Bose–Hubbard model on the comb at filling 2/3

Each site of the infinite comb (a backbone of A sites, each with one B site hanging from it) holds any number of bosons, n = b†b. An A site (1/2 of all) has 2 backbone bonds and 1 tooth bond, and a B site has 1 tooth bond.
H = −Σ_backbone K_ij − Σ_tooth K_ij + Σ u_i, with K_ij = b_i†b_j + h.c. and u = (3/2)n(n − 1).
Bound e, the lowest energy per site at mean density ⟨n⟩ = 2/3.

Bounds and percentage ranges are rounded outwards (lower ends down, upper ends up). Gaps and other percentages come from the printed numbers.

Anderson's bound writes H as a sum of overlapping cluster Hamiltonians h, each at least its lowest level. A chemical potential handles the density: replacing u by v = u + 0.6n shifts e by 0.4. Each h conserves N = Σ n, so small N can be diagonalized (levels at or near the minimum are rounded down, to certified floors). For the tail of large N, h is bounded by a sum of one-site floors, since ±K_ij ≤ n_i + n_j.
A backbone bond has h = −K₁₂ + (1/3)(v₁ + v₂). On |1, 1⟩, |2, 0⟩ (symmetrized) it is [0.4, −2; −2, 1.4]. For N = 0…4 the lowest levels are 0, −0.8, −1.1616, −1.046, −0.447. For whole n the floor is 0.5n² − 1.3n ≥ n − 2.6 on each end, so h ≥ N − 5.2, which is at least −0.2 from N = 5 on.
A tooth bond, from A to B, has h = −K₁₂ + (1/3)v₁ + v₂. On |0, 2⟩, |1, 1⟩, |2, 0⟩ it is [4.2, −√2, 0; −√2, 0.8, −√2; 0, −√2, 1.4]. For N = 0…3 the lowest levels are 0, −0.6199, −0.611, 0.132. For whole n the floor is 0.5n² − 1.3n ≥ 2n − 5.4 on A and 1.5n² − 1.9n ≥ 2n − 2.4 on B, so h ≥ 2N − 7.8, which is at least 0.2 from N = 4 on.
So e ≥ −0.4 + 1/2 × (−1.1616) + 1/2 × (−0.6199) ≥ −1.291.

For the star of bonds around an A site, let h be 0.74u + 0.4n at the centre, plus the mean of 0.26u + 0.29n − K over its 2 backbone neighbours, plus u + 0.69n − K for its tooth neighbour. For N = 0…8 the lowest levels are 0, −0.8, −1.187, −1.366, −1.3653, −1.188, −0.838, −0.316, 0.377. For whole n the floor is 1.11n² − 2.71n ≥ 0.6n − 2.2 on the centre, 0.195n² − 0.55n ≥ 0.6n − 1.695 on each of 2 tips and 1.5n² − 1.81n ≥ 0.6n − 0.91 on one tip, so h ≥ 0.6N − 6.5, which is at least −1.1 from N = 9 on. The stars add up to H with u replaced by u + 0.69n, so e ≥ −0.46 + 1/2 × (−1.366) ≥ −1.143.

Trial states bound e from above. The best Gutzwiller product of one-site states that was found has probabilities P(0), P(1), … ≈ 0.310, 0.513, 0.160, 0.016, 0.001, <0.001, … with |⟨b⟩| = 0.90 on A, and 0.580, 0.393, 0.027, <0.001, … with |⟨b⟩| = 0.63 on B. From its unrounded amplitudes, on-site energy 0.363 and hopping −1.375 give e ≤ −1.012. Products of clusters of 2 sites, holding all the tooth bonds, give −1.034. Matrix-product states of bond dimension 2, 4, 8 and 12 give −1.068, −1.076, −1.077 and −1.077.

In the table, a cluster's bonds first have equal weights within a class, each with its share of its ends. Then each u, n and bond gets its own weight. The chemical potential is optimized for every entry. Sectors up to the listed N (lower for a row's smaller clusters) are certified one by one, on symmetric states, which hold the lowest level by Perron–Frobenius. A double star is a bond and every bond that touches it. Gaps from the reweighted bounds to −1.077 are relative to T = 1.39, the size of the hopping energy in the matrix-product state.
clusters | sites | N ≤ | states in the largest sector | e ≥ (equal) | e ≥ (reweighted) | gap | seconds
bonds | 2, 2 | 24 | 25 | −1.291 | −1.249 | 12% | 0.3
stars | 4 | 10 | 161 | −1.145 | −1.143 | 4.7% | 0.3
sections 2 sites long | 4 | 10 | 146 | −1.156 | −1.156 | 5.7% | 0.1
sections 3 sites long | 6 | 15 | 7872 | −1.126 | −1.123 | 3.3% | 2
double stars | 6, 4 | 15 | 7752 | −1.128 | −1.110 | 2.4% | 2

Once averaged over the lattice's symmetries, a state has the same ⟨n⟩, ⟨u⟩ and ⟨K⟩ throughout each class, and reweighting exploits that. The optimum of the equally weighted double stars has these uncertified averages (leaving out a cluster whose bonds' best weights are nearly 0, where any missing share lies):
part | averages | its best share of the class's u or K
α: 2 A sites of degree 3 | ⟨n⟩ = 0.89, ⟨u⟩ = 0.55 | 0.86
β: 2 A sites of degree 1 | ⟨n⟩ = 0.99, ⟨u⟩ = 0.65 | 0.13
γ: 2 B sites of degree 1 | ⟨n⟩ = 0.45, ⟨u⟩ = 0.06 | 1.00
1 backbone bond α–α | ⟨K⟩ = 1.56 | 0.53
2 backbone bonds α–β | ⟨K⟩ = 1.74 | 0.46
2 tooth bonds α–γ | ⟨K⟩ = 1.20 | 1.00
After reweighting, ⟨u⟩ = 0.55 on A sites, ⟨u⟩ = 0.06 on B sites, ⟨K⟩ = 1.64 on backbone bonds and ⟨K⟩ = 1.18 on tooth bonds. Leaving the weights of n, of u or of the bonds unoptimized gives −1.118, −1.124 or −1.126. With all weights free, also making equivalent sites agree on every P(n) up to n = 4 adds nothing visible. Thus −1.110 ≤ e ≤ −1.077, and the Gutzwiller bound is too high by 4.6% to 7.1% of T.

With the hopping scaled by s, using reweighted double stars:
s | e ≥ | Gutzwiller e ≤ | its largest |⟨b⟩|
1/4 | −0.191 | −0.149 | 0.64
1/2 | −0.454 | −0.382 | 0.78
3/4 | −0.768 | −0.680 | 0.85
5/4 | −1.471 | −1.364 | 0.93
3/2 | −1.842 | −1.728 | 0.95
2 | −2.603 | −2.478 | 0.98
As e is concave in s, the true hopping energy at s = 1 is at least (−2.603 + 1.077)/1 = −1.526 and at most (−1.077 + 0.454)/0.5 = −1.246.